Proving the ground-state spin of a complete bipartite graph of 2 and 6 sites as a site energy varies

The eight sites have one orbital each, and the 12 bonds are 2–3, 1–3, 1–4, 1–5, 1–6, 1–7, 1–8, 2–4, 2–5, 2–6, 2–7 and 2–8. The Hamiltonian is H = −t Σ hᵢⱼ + U Σ nᵢ↑nᵢ↓, where hᵢⱼ = Σσ (c†ᵢσ cⱼσ + h.c.) hops along a bond. Here t = 1 and U = 8, so energies are in units of t.

Let H(λ) be this Hamiltonian with the energy of site 3 lowered by λ. E(S) is the finite model's lowest energy with six electrons and total spin S. Which spin is lowest at each point of 1.5 ≤ λ ≤ 5?

Lower bounds are rounded down, intervals where the spin is proved are rounded inwards, and those that contain a crossing outwards. Percentages come from the printed intervals.

Values on a grid prove nothing in between, but each E is a minimum of functions linear in λ, and so is concave. It therefore lies above the chord through any two lower bounds, between their points, and below the straight line ⟨H(λ)⟩ of any one trial state, whose slope is that state's occupation of the shifted sites, with a minus sign. The lower bounds below come from verified Cholesky factorizations (the numbers of multiplets are 1176 for S = 0 and 1512 for S = 1; 5.1 s in all), and the lines from the lowest state at each point, rounded upwards.

λ | E(0) ≥ | line above E(0) | E(1) ≥ | line above E(1) | other spins ≥
1.5 | −6.6531 | −5.2364 − 0.9443λ | −6.6295 | −5.1754 − 0.9693λ | −6.4296
2.5 | −7.6128 | −5.1816 − 0.9724λ | −7.6084 | −5.1398 − 0.9874λ | −7.4168
3 | −8.1015 | −5.1553 − 0.982λ | −8.1040 | −5.1198 − 0.9946λ | −7.9161
4 | −9.0915 | −5.102 − 0.9973λ | −9.1056 | −5.0713 − 1.0085λ | −8.9258
5 | −10.0959 | −5.0376 − 1.0116λ | −10.1218 | −4.9985 − 1.0246λ | −9.9524

The lines above E(1) from λ = 4 and 5 meet at λ ≈ 4.52174, at a height of −9.6315. The nearest rival chord, under E(0), is at −9.6155 there and clears both ends too, so S = 1 on that whole interval. Between λ = 2.5 and 3, the chord under E(1) minus the line −5.1816 − 0.9724λ above E(0) goes from 0.0042 to −0.0052, which gives S = 0 from 2.5 up to 2.72. Between λ = 3 and 2.5, the chord under E(0) minus the line −5.1198 − 0.9946λ above E(1) goes from 0.0021 to −0.0065, which gives S = 1 from 3 down to 2.88. The points were chosen one at a time, each near the middle of a long stretch that was still open. Using every interval's chords and the lines from its two ends, they decide this much:

point added | proved | share of the range left open
1.5 and 5 | S = 0 on (1.5, 1.93); S = 1 on (4.38, 5) | 70%
3 | S = 0 on (1.5, 2.1); S = 1 on (2.93, 3.8) and (4.07, 5) | 31%
2.5 | S = 0 on (1.5, 2.72); S = 1 on (2.88, 3.8) and (4.07, 5) | 12%
4 | S = 0 on (1.5, 2.72); S = 1 on (2.88, 5) | 4.6%

The singlet and the triplet cross somewhere in 2.72 ≤ λ ≤ 2.88. At λ = 3 their lines' slopes are −0.982 and −0.9946, so raising λ favours the triplet.